Free energy of a mixed-spin Heisenberg cluster on a ring of 4

Quantum spins a, c of size 3/2 and b, d of size 5/2 have H = ΣJ S·S′ = a·b + a·d + b·c + c·d. With ħ and Boltzmann's constant 1, bound F = −T ln Z at T = 5.

Bounds are rounded outwards (lower ones down, upper ones up), and the gaps between them come from the printed numbers.

There are 4² × 6² = 576 states. With X = S(S + 1) = 15/4 and 35/4, the means mₙ of Hⁿ over them are m₁ = 0, m₂ = ΣJ²XX′/3 = (4×(15/4)×(35/4))/3 = 175/4 and, with no triangles, m₃ = −ΣJ³XX′/6 = −(4×(15/4)×(35/4))/6 = −175/8. Exact integer traces give the next ones as 35105/6, −228025/24, 3344495/3, −87365915/24.

Adding angular momenta, a·(b + d) ≥ −9 and c·(b + d) ≥ −9, so H ≥ −18. Parallel spins give the ceiling 15.

Z/576 is the mean over the spectrum of φ(x) = exp(−(1/5)x), whose derivatives alternate in sign. A Gauss, Radau or Lobatto rule replaces the spectrum by a few weighted nodes with the same first K moments. It fixes none, one or both of those two ends as nodes, and the others are the roots of an orthogonal polynomial. By Hermite's remainder it overestimates Z if it has a node at −18, and otherwise underestimates it.
K = 2: Radau gives (175/1471) φ(−18) + 0.8810 φ(175/72) ≈ 4.354 + 0.542, so F ≥ −39.723.
   Radau gives (36/43) φ(−35/12) + (7/43) φ(15) ≈ 1.5003 + 0.0081, so F ≤ −33.835.
K = 3: Lobatto gives 0.06314 φ(−18) + 0.8342 φ(−175/362) + 0.1027 φ(15) ≈ 2.311 + 0.919 + 0.005, so F ≥ −37.651.
   Gauss, from the roots of 4x² + 2x − 175, gives 0.4811 φ((−1 − √701)/4) + 0.5189 φ((−1 + √701)/4) ≈ 1.901 + 0.145, so F ≤ −35.359.
K = 4: Radau, from the roots of 65100x² − 355098x − 1905925, gives 0.036836 φ(−18) + 0.64363 φ(−3.3320) + 0.3195 φ(8.787) ≈ 1.3481 + 1.2533 + 0.0551, so F ≥ −36.666.
   Radau, from the roots of 9060x² + 69138x − 207935, gives 0.256584 φ(−9.9401) + 0.677703 φ(2.3089) + 0.0657127 φ(15) ≈ 1.8733 + 0.4271 + 0.0033, so F ≤ −35.953.
K = 5: Lobatto, from the roots of x² + 1.8485x − 25.746, gives 0.024136 φ(−18) + 0.41175 φ(−6.0818) + 0.5130 φ(4.233) + 0.05114 φ(15) ≈ 0.8833 + 1.3896 + 0.2200 + 0.0025, so F ≥ −36.353.
   Gauss, from the roots of x³ + 1.4312x² − 133.02x − 40.739, gives 0.14778 φ(−12.125) + 0.6707 φ(−0.3055) + 0.1815 φ(11.00) ≈ 1.670 + 0.713 + 0.020, so F ≤ −36.164.
K = 6: Radau, from the roots of x³ − 5.991x² − 92.53x + 176.6, gives 0.01811 φ(−18) + 0.2709 φ(−8.108) + 0.5911 φ(1.766) + 0.1199 φ(12.33) ≈ 0.663 + 1.371 + 0.415 + 0.010, so F ≥ −36.280.
   Radau, from the roots of x³ + 10.80552x² − 61.48101x − 255.8886, gives 0.08532616 φ(−13.90373) + 0.523668 φ(−3.01204) + 0.34888 φ(6.1103) + 0.04213 φ(15) ≈ 1.37640 + 0.95649 + 0.10279 + 0.00210, so F ≤ −36.235.

Twenty traces took 0.09 s. Gaps are relative to −T ln 576 − F, which is 4.48 at the last row's midpoint, and K = 11 is skipped.
K | F ≥ | F ≤ | gap
6 | −36.280 | −36.235 | 1.0%
7 | −36.2603 | −36.2514 | 0.20%
8 | −36.2576 | −36.2560 | 0.036%
9 | −36.25687 | −36.25661 | 0.0058%
10 | −36.256793 | −36.256758 | 0.00078%
12 | −36.25677679 | −36.25677632 | 1.0×10⁻⁵%
For the lower bound at K = 6, the bond-by-bond floor −21 gives −36.304.

The susceptibility has χT = tr M²e^(−H/T)/Z, with M = ΣSᶻ. The same rules bound that trace, on the spectrum weighted by M², and it is divided by the opposite bound on Z. The mean of M² over all states is ΣX/3 = 25/3, that of M²H is (2/9)ΣJXX′ = 175/6, and higher powers of H give 16975/36, 7315/2, 2374225/36, 2502815/4. With K = 12:
T | F ≥ | F ≤ | χT ≥ | χT ≤
20 | −128.226 | −128.225 | 7.006 | 7.007
10 | −65.787 | −65.786 | 5.925 | 5.926
5 | −36.257 | −36.256 | 4.366 | 4.367
5/2 | −24.191 | −24.189 | 2.885 | 2.887
5/4 | −20.28 | −20.25 | 2.12 | 2.26